A quantum dot of ten unit cubes in two layers

Layer 1:
· · A ·
· B C D
E F G ·

Layer 2:
· · · ·
· H I ·
· · J ·

Layers are stacked along z, with x to the right and y up the page. Bound the lowest eigenvalue λ of the continuum −∇² in the union of A to J, with ψ = 0 on its surface. Is the seven-point finite-difference eigenvalue a bound here?

Bounds are rounded outwards (lower ones down, upper ones up). Gaps come from the printed bounds.

Enlarging the dot lowers λ, so the enclosing 4×3×2 box gives λ ≥ π²(1/16 + 1/9 + 1/4) ≥ 4.180. The ball of the same volume 10, with a radius just under 1.3366, lies lower too (Faber–Krahn), so λ ≥ π²/1.3366² ≥ 5.524. Along a wall-to-wall chord of length ℓ, the kinetic energy is at least π²/ℓ² per unit probability. Summed over the axis-parallel chords through a point, 1/ℓ² is 1/9 + 1/9 + 1/4 = 17/36 in C and G; 1/9 + 1/4 + 1/4 = 11/18 in B; 1/4 + 1/4 + 1/4 = 3/4 in I; 1/9 + 1/4 + 1 = 49/36 in F; 1/4 + 1/4 + 1 = 3/2 in H and J; 1/9 + 1 + 1 = 19/9 in A, D and E. So λ ≥ 17π²/36 ≥ 4.660.

A plane section, which costs at least its own lowest level (certified separately), can replace two of the chords. Each cube then pays for its section and for the chord normal to it.

normal | sections and their lower bounds | a cheapest cube | λ ≥
x | ACGIJ 4.69; BFH 9.58; D, E 19.73 | C: 4.69 + π²/9 | 5.78
y | BCDHI 4.69; EFGJ 9.35; A 19.73 | C: 4.69 + π²/9 | 5.78
z | ABCDEFG 4.16; HIJ 9.58 | B: 4.16 + π²/4 | 6.62

The inscribed 2×2×1 box BCFG gives λ ≤ 3π²/2 ≤ 14.81. A better trial state mixes the normalized ground states of three boxes, each extended by zero: u₁ on BCFG (2×2×1, level 14.81), u₂ on BCHI (2×1×2, level 14.81) and u₃ on CGIJ (1×2×2, level 14.81). Where they overlap, (∫uᵢuⱼ, ∫∇uᵢ·∇uⱼ) is (0.360, 2.67) for u₁u₂, u₁u₃ and u₂u₃. These are rounded to the safe side, and ψ = u₁ + u₂ + u₃ has ∫ψ² ≥ 5.16 and ∫|∇ψ|² ≤ 60.45, so λ ≤ 11.72.

Hersch's method gives each shared face its own number p, and adds p∫ψ² over that face to the energy on one side and −p∫ψ² on the other, which changes nothing in total. Each cube then separates into intervals with these Robin coefficients at their ends (∞ at walls), and λ is at least the lowest cube's level. The table gives each interval's two coefficients and its ground state, with rounded constants and coordinates measured within the cube, and adds up the exact levels, each rounded down.

cube | x ends: ground state | y | z | level ≥
A | (∞, ∞): sin(πx) | (−3.2, ∞): sinh(3.19(1−y)) | (∞, ∞): sin(πz) | 9.86 − 10.18 + 9.86 = 9.54
B | (∞, −0.8): sin(0.759x) | (1, ∞): sin(2.03(1−y)) | (∞, 1.1): sin(2.06z) | 0.57 + 4.11 + 4.24 = 8.92
C | (0.8, 3.2): sin(1.58(1−x) + 0.46) | (0.8, 3.2): sin(1.58(1−y) + 0.46) | (∞, 0.9): sin(1.99z) | 2.49 + 2.49 + 3.97 = 8.95
D | (−3.2, ∞): sinh(3.19(1−x)) | (∞, ∞): sin(πy) | (∞, ∞): sin(πz) | −10.18 + 9.86 + 9.86 = 9.54
E | (∞, −3.2): sinh(3.19x) | (∞, ∞): sin(πy) | (∞, ∞): sin(πz) | −10.18 + 9.86 + 9.86 = 9.54
F | (3.2, −1.1): sinh(0.924x + 0.30) | (∞, −1): y | (∞, ∞): sin(πz) | −0.86 + 9.86 = 9.00
G | (1.1, ∞): sin(2.06(1−x)) | (∞, −0.8): sin(0.759y) | (∞, 1.1): sin(2.06z) | 4.24 + 0.57 + 4.24 = 9.05
H | (∞, −1.2): sinh(0.790x) | (∞, ∞): sin(πy) | (−1.1, ∞): sinh(0.553(1−z)) | −0.63 + 9.86 − 0.31 = 8.92
I | (1.2, ∞): sin(2.09(1−x)) | (1.2, ∞): sin(2.09(1−y)) | (−0.9, ∞): sin(0.542(1−z)) | 4.37 + 4.37 + 0.29 = 9.03
J | (∞, ∞): sin(πx) | (∞, −1.2): sinh(0.790y) | (−1.1, ∞): sinh(0.553(1−z)) | 9.86 − 0.63 − 0.31 = 8.92

Hence λ ≥ 8.92, set by B, H and J, which beats the planes' 6.62. Subdividing tightens this. Each row below uses the optimal p on its grid for the lower bound, and Rayleigh–Ritz with piecewise triquadratic functions for the upper one. Graded parts grow as 1:3:5 from both ends.

parts per side | numbers p | functions | lower | upper | gap/upper | time
1 | 12 | 25 | 9.01 | 10.35 | 13% | 10 ms
2 equal | 168 | 387 | 9.24 | 10.08 | 8.3% | 40 ms
4 equal | 1632 | 4039 | 9.55 | 9.98 | 4.3% | 0.4 s
4 graded | 1632 | 4039 | 9.67 | 9.95 | 2.8% | 0.4 s
6 graded | 5832 | 14795 | 9.78 | 9.93 | 1.5% | 3.2 s

On a box, the seven-point Laplacian always underestimates λ. On this region it gives, in floating point:

spacing | inner points | eigenvalue | verdict
1/2 | 25 | 10.25 | too high
1/3 | 134 | 10.32 | too high
1/4 | 387 | 10.27 | too high
1/6 | 1565 | 10.16 | too high
1/8 | 4039 | 10.10 | too high

So it is not a lower bound here.